Slowest relaxation of exchange of quanta between equally spaced levels

N particles react by
A + C ⇌ 2B, k = 2 forward, 8 back
A + D ⇌ B + C, k = 1 forward, 1 back
A + E ⇌ B + D, k = 1 forward, 2 back
A + E ⇌ 2C, k = 2 forward, 1 back
B + D ⇌ 2C, k = 4 forward, 1 back
B + E ⇌ C + D, k = 2 forward, 1 back
C + E ⇌ 2D, k = 1 forward, 2 back
at rates k·nn′/N, or k·n(n − 1)/N for like reactants. Bound the master equation's least nonzero decay rate Δ, over all compositions, as N → ∞.

All bounds are rounded outwards (lower ones down, upper ones up). The percentage width comes from the printed bounds.

Write dp/dt = −Hp/N. Detailed balance holds at A:B:C:D:E = 2:1:2:1:1, so H is similar to a sum of positive terms hᵢⱼ, one for each pair of particles. It conserves n(B) + 2n(C) + 3n(D) + 4n(E). Two particles: H = [[2,−16], [−2,16]] on AC,BB; H = [[1,−1], [−1,1]] on AD,BC; H = [[3,−2,−2], [−1,6,−2], [−2,−4,4]] on AE,BD,CC; H = [[2,−1], [−2,1]] on BE,CD; H = [[1,−4], [−1,4]] on CE,DD; and H = 0 on any other pair. So a pair term has norm 18.

Upper bounds. The fractions obey a′ = −2ac − ad − 3ae + 8b² + bc + 2bd + c², b′ = 4ac + ad + ae − 16b² − bc − 6bd − 2be + c² + cd, c′ = −2ac + ad + 4ae + 8b² − bc + 8bd + 2be − 4c² − cd − ce + 2d², d′ = −ad + ae + bc − 6bd + 2be + c² − cd + 2ce − 4d², e′ = −3ae + 2bd − 2be + c² + cd − ce + 2d². Near an equilibrium, linear observables are eigenfunctions up to an error of order 1/√N, so each nonzero eigenvalue x of the linearized dynamics is at least Δ. Among the species present, its matrix is minus the Jacobian. For absent species it is instead minus the rate matrix of one such particle in that background, which counts as lost when a reaction leaves two of them. A search for equilibria with low x gave these examples. By composition A:B:C:D:E,
1:0:0:0:0 has [[0,0,0,0,0], [0,0,0,0,0], [0,0,2,0,0], [0,0,0,1,0], [0,0,0,0,3]], x²(x − 1)(x − 2)(x − 3) = 0, so Δ ≤ 1.
0:0:0:0:1 has [[3,0,0,0,0], [0,2,0,0,0], [0,0,1,0,0], [0,0,0,0,0], [0,0,0,0,0]], x²(x − 1)(x − 2)(x − 3) = 0, so Δ ≤ 1.
2592:216:72:6:1 has [[153,−3540,4824,2160,7776], [−295,7022,−10302,−1368,−2160], [134,−3434,5983,−4272,−10728], [5,−38,−356,4008,−3168], [3,−10,−149,−528,8280]]/2887, so Δ ≤ 1.405.
2:1:2:1:1 has [[8,−20,−1,0,6], [−10,42,−12,2,0], [−1,−24,23,−12,−8], [0,2,−6,18,−8], [3,0,−4,−8,10]]/7, x²(343x³ − 4949x² + 21217x − 28388) = 0, so Δ ≤ 3.023.
1:1:4:4:8 has [[36,−28,−7,−1,3], [−28,76,−15,1,1], [−28,−60,47,−21,−2], [−4,4,−21,43,−11], [24,8,−4,−22,9]]/18, x²(972x³ − 11394x² + 41988x − 48941) = 0, so Δ ≤ 2.499.

Lower bounds. H² sums products of pair terms that coincide (≥ 0), share one particle (T) or are disjoint (R ≥ 0). If T + tR ≥ κH for n particles and some fixed t, averaging over the n-subsets of N particles gives T + tR(n − 3)/(N − 3) ≥ κH(N − 2)/(n − 2). For large N the left side is at most H², so Δ ≥ κ/(n − 2). For n = 3, κ is the least generalized eigenvalue away from the zero mode. On the classes of connected states on which H acts:
AAC,ABB: H = [[4,−16], [−4,16]], T = [[8,−32], [−8,32]], κ = 2
AAD,ABC,BBB: H = [[2,−1,0], [−2,3,−48], [0,−2,48]], T = [[2,−3,48], [−6,69,−1584], [4,−66,1536]], κ² − 33κ + 30 = 0, κ = (33 − √969)/2
AAE,ABD,ACC,BBC: H = [[6,−2,−2,0], [−2,7,−2,−2], [−4,−4,8,−16], [0,−1,−4,18]], T = [[18,−8,−14,36], [−8,15,0,−14], [−28,0,44,−120], [18,−7,−30,98]], 21κ³ − 218κ² + 553κ − 398 = 0, κ = 1.315
ABE,ACD,BBD,BCC: H = [[5,−1,−4,−2], [−2,4,−16,−2], [−1,−2,28,−2], [−2,−1,−8,6]], T = [[14,4,−80,−2], [8,11,−200,20], [−20,−25,456,−44], [−2,10,−176,26]], 37κ³ − 715κ² + 1641κ − 4 = 0, κ = 0.002440
ACE,ADD,BBE,BCD,CCC: H = [[6,−4,−16,−2,−6], [−1,6,0,−1,0], [−2,0,20,−1,0], [−1,−2,−4,8,−6], [−2,0,0,−4,12]], T = [[30,−24,−120,26,−66], [−6,18,20,−10,12], [−15,10,136,−21,18], [13,−20,−84,45,−60], [−22,16,48,−40,96]], 41κ⁴ − 835κ³ + 5516κ² − 14095κ + 12223 = 0, κ = 2.133
ADE,BCE,BDD,CCD: H = [[4,−1,−4,−2], [−1,4,−4,−2], [−1,−1,16,−2], [−2,−2,−8,6]], T = [[8,2,−40,0], [2,12,−40,−4], [−10,−10,168,−22], [0,−4,−88,26]], 25κ³ − 375κ² + 1288κ − 1132 = 0, κ = 1.388
AEE,BDE,CCE,CDD: H = [[6,−2,−2,0], [−2,8,−2,−2], [−4,−4,6,−4], [0,−2,−2,6]], T = [[18,−10,−10,12], [−10,28,−2,−14], [−20,−4,22,−20], [12,−14,−10,22]], 15κ³ − 143κ² + 389κ − 293 = 0, κ = 1.259
BEE,CDE,DDD: H = [[4,−1,0], [−4,2,−12], [0,−1,12]], T = [[8,−3,12], [−12,12,−108], [4,−9,96]], κ² − 10κ + 15 = 0, κ = 5 − √10
CEE,DDE: H = [[2,−4], [−2,4]], T = [[2,−4], [−2,4]], κ = 1
So Δ ≥ 0.00244.
For n = 4, t = 1, κ is the least generalized eigenvalue away from the zero mode. On the worst classes of connected states on which H acts:
AAAD,AABC,ABBB: H = [[3,−1,0], [−3,5,−48], [0,−4,48]], T + R = [[6,−6,48], [−18,146,−1680], [12,−140,1632]], κ² − 36κ + 64 = 0, κ = 18 − 2√65
AABE,AACD,ABBD,ABCC,BBBC: H = [[8,−1,−4,−2,0], [−2,7,−16,−2,0], [−2,−4,29,−2,−3], [−4,−2,−8,10,−48], [0,0,−1,−4,51]], T + R = [[46,8,−96,−16,108], [16,40,−264,6,144], [−48,−66,550,−36,−138], [−32,6,−144,216,−2040], [18,12,−46,−170,1926]], 989κ⁴ − 63265κ³ + 1106466κ² − 5260138κ + 5905996 = 0, κ = 1.632
AEEE,BDEE,CCEE,CDDE,DDDD: H = [[9,−2,−2,0,0], [−3,10,−2,−2,0], [−6,−4,8,−4,0], [0,−4,−4,7,−24], [0,0,0,−1,24]], T + R = [[54,−20,−20,12,0], [−30,64,−4,−20,48], [−60,−8,52,−32,96], [36,−40,−32,66,−624], [0,4,4,−26,480]], 9κ⁴ − 334κ³ + 3829κ² − 16700κ + 23396 = 0, κ = 2.749
CEEE,DDEE: H = [[3,−4], [−3,4]], T + R = [[6,−8], [−6,8]], κ = 2
So Δ ≥ 0.816.

Lower bounds on Δ as n grows. Knabe's version uses only the n-particle gap ε and the pair term's norm, and the other columns are κ/(n − 2):
n | largest matrix | gap ε of H ≥ | Knabe (ε − 18)/(n − 2) | t = 0 | t = 1 | t = 100 | seconds
3 | 5 | 2.957 | none | 0.00244 | 0.00244 | 0.00244 | 0.09
4 | 8 | 3.916 | none | 0.605 | 0.816 | 0.937 | 0.1
5 | 12 | 4.877 | none | 0.854 | 0.939 | 0.939 | 0.1
7 | 24 | 6.804 | none | 0.943 | 0.943 | 0.943 | 0.2
10 | 55 | 9.705 | none | 0.947 | 0.947 | 0.947 | 0.5
15 | 150 | 14.56 | none | 0.954 | 0.954 | 0.954 | 2

So 0.954 ≤ Δ ≤ 1, a width of 4.6% of the upper bound. A worst state (uncertified) at n = 15, t = 100 has mean composition 93:1:<1:6:≈0%, against 100:0:0:0:0% for the nearest tied best equilibrium above.